Bottom of the lowest band, from local energies, in a centred rectangular lattice with plane group c2mm

A particle in the infinite continuum has H = −∇² + V, where

V = 0.5 C₁ − 0.3 C₂
C₁ = cos x cos y
C₂ = cos 2x cos 2y

The coordinates are the phases bᵢ·r of the conventional cell's reciprocal basis, so ∇² = ∂x² + 0.75∂y², with energies in units of ħ²b₁²/2m. Reciprocal vectors G = (h, j) have integer entries with h + j even, and |G|² = h² + 0.75j². Bound the least energy E₀, which is measured from V's mean.

Bounds are rounded outwards (lower ones down, upper ones up). Percentages come from the printed numbers.

Term by term, V ≥ v = −(0.5×1 + 0.3×1) = −0.8. To improve on E₀ ≥ −0.8, write H = (∇ + ∇S)†·(∇ + ∇S) + ε, with S real and periodic. Here ε = V + ∇²S − |∇S|² is the local energy of exp(−S). The first term is nonnegative and annihilates exp(−S), so min ε ≤ E₀ ≤ max ε (Barta).

Build S from C₁ and C₂. Each symmetrized wave C below has −∇²C = tC, so its coefficient in ∇Cᵢ·∇Cⱼ is that in CᵢCⱼ times (tᵢ + tⱼ − t)/2.

wave | t | size at most
C₁ | 1.75 | 1
C₂ | 7 | 1
C₃ = cos 2y | 3 | 1
C₄ = cos 2x | 4 | 1
C₅ = cos x cos 3y | 7.75 | 1
C₆ = cos 3x cos y | 9.75 | 1
C₇ = cos 4y | 12 | 1
C₈ = cos 3x cos 3y | 15.75 | 1
C₉ = cos 4x | 16 | 1
C₁₀ = cos 4x cos 4y | 28 | 1

C₁² = 1/4 + (1/4) C₃ + (1/4) C₄ + (1/4) C₂, so |∇C₁|² = 7/16 + (1/16) C₃ − (1/16) C₄ − (7/16) C₂
C₁C₂ = (1/4) C₁ + (1/4) C₅ + (1/4) C₆ + (1/4) C₈, so ∇C₁·∇C₂ = (7/8) C₁ + (1/8) C₅ − (1/8) C₆ − (7/8) C₈
C₂² = 1/4 + (1/4) C₇ + (1/4) C₉ + (1/4) C₁₀, so |∇C₂|² = 7/4 + (1/4) C₇ − (1/4) C₉ − (7/4) C₁₀

For S = s₁C₁ + s₂C₂, ε has mean −0.4375 s₁² − 1.75 s₂², and its terms include C₁ times 0.5 − 1.75 s₁ − 1.75 s₁s₂ and C₂ times −0.3 − 7 s₂ + 0.4375 s₁².

The coefficients 2/7 and −3/70 would make ∇²S cancel V. Tuned for a term-by-term estimate, S = 0.3 C₁ − 0.037 C₂ gives
ε = −0.04177075 − 0.005575 C₁ − 0.001625 C₂ − 0.005625 C₃ + 0.005625 C₄ + 0.002775 C₅ − 0.002775 C₆ − 0.00034225 C₇ − 0.019425 C₈ + 0.00034225 C₉ + 0.00239575 C₁₀.
The waves add up to at most 0.04651 in size, so E₀ ≥ −0.0883.

Tuned for the true minimum, S = 0.29 C₁ − 0.035 C₂ gives
ε = −0.0389375 + 0.0102625 C₁ − 0.01820625 C₂ − 0.00525625 C₃ + 0.00525625 C₄ + 0.0025375 C₅ − 0.0025375 C₆ − 0.00030625 C₇ − 0.0177625 C₈ + 0.00030625 C₉ + 0.00214375 C₁₀.
Subdivision proves −0.0706 ≤ ε ≤ 0.001 everywhere.

Since min ε is concave in S, it can be maximized numerically, and then proved by subdivision. The listed waves join S in order of their terms' sizes in the last ε above. The shortfall is measured from the upper end of −0.04093159 ≤ E₀ ≤ −0.04093158, which Ritz's method and a Schur complement give in 479 fully symmetric functions (the ground state is positive, so it has that symmetry).

waves in S | rounded coefficients of C₁, C₂ | E₀ ≥ | relative shortfall | time
C₁ and C₂ | 0.29, −0.035 | −0.0682 | 67% | 15 ms
+ C₃, C₈ | 0.30, −0.037 | −0.0472 | 15% | 18 ms
+ C₄, C₅, C₆ | 0.30, −0.037 | −0.0429 | 4.8% | 45 ms
+ C₇, C₉, C₁₀ | 0.30, −0.037 | −0.04151 | 1.4% | 45 ms
+ 10 more from the previous row's ε | 0.30, −0.037 | −0.0409411 | 0.023% | 0.1 s

The dual of the first row minimizes the energy over densities subject only to the uncertainty relation ⟨−∇²⟩ ≥ (49/64) ⟨C₁⟩²/⟨7/16 + (1/16) C₃ − (1/16) C₄ − (7/16) C₂⟩ and those for other mixtures of C₁ and C₂. These means are uncertified:

mean of | relaxed density | ground state
C₁ | −0.19 | −0.15
C₂ | 0.12 | 0.03
−∇² | 0.065 | 0.043

Second-order perturbation theory gives −0.5²×(1/4)/1.75 − 0.3²×(1/4)/7 ≈ −0.03893, which is provably too high, by about 4.9% of |E₀|.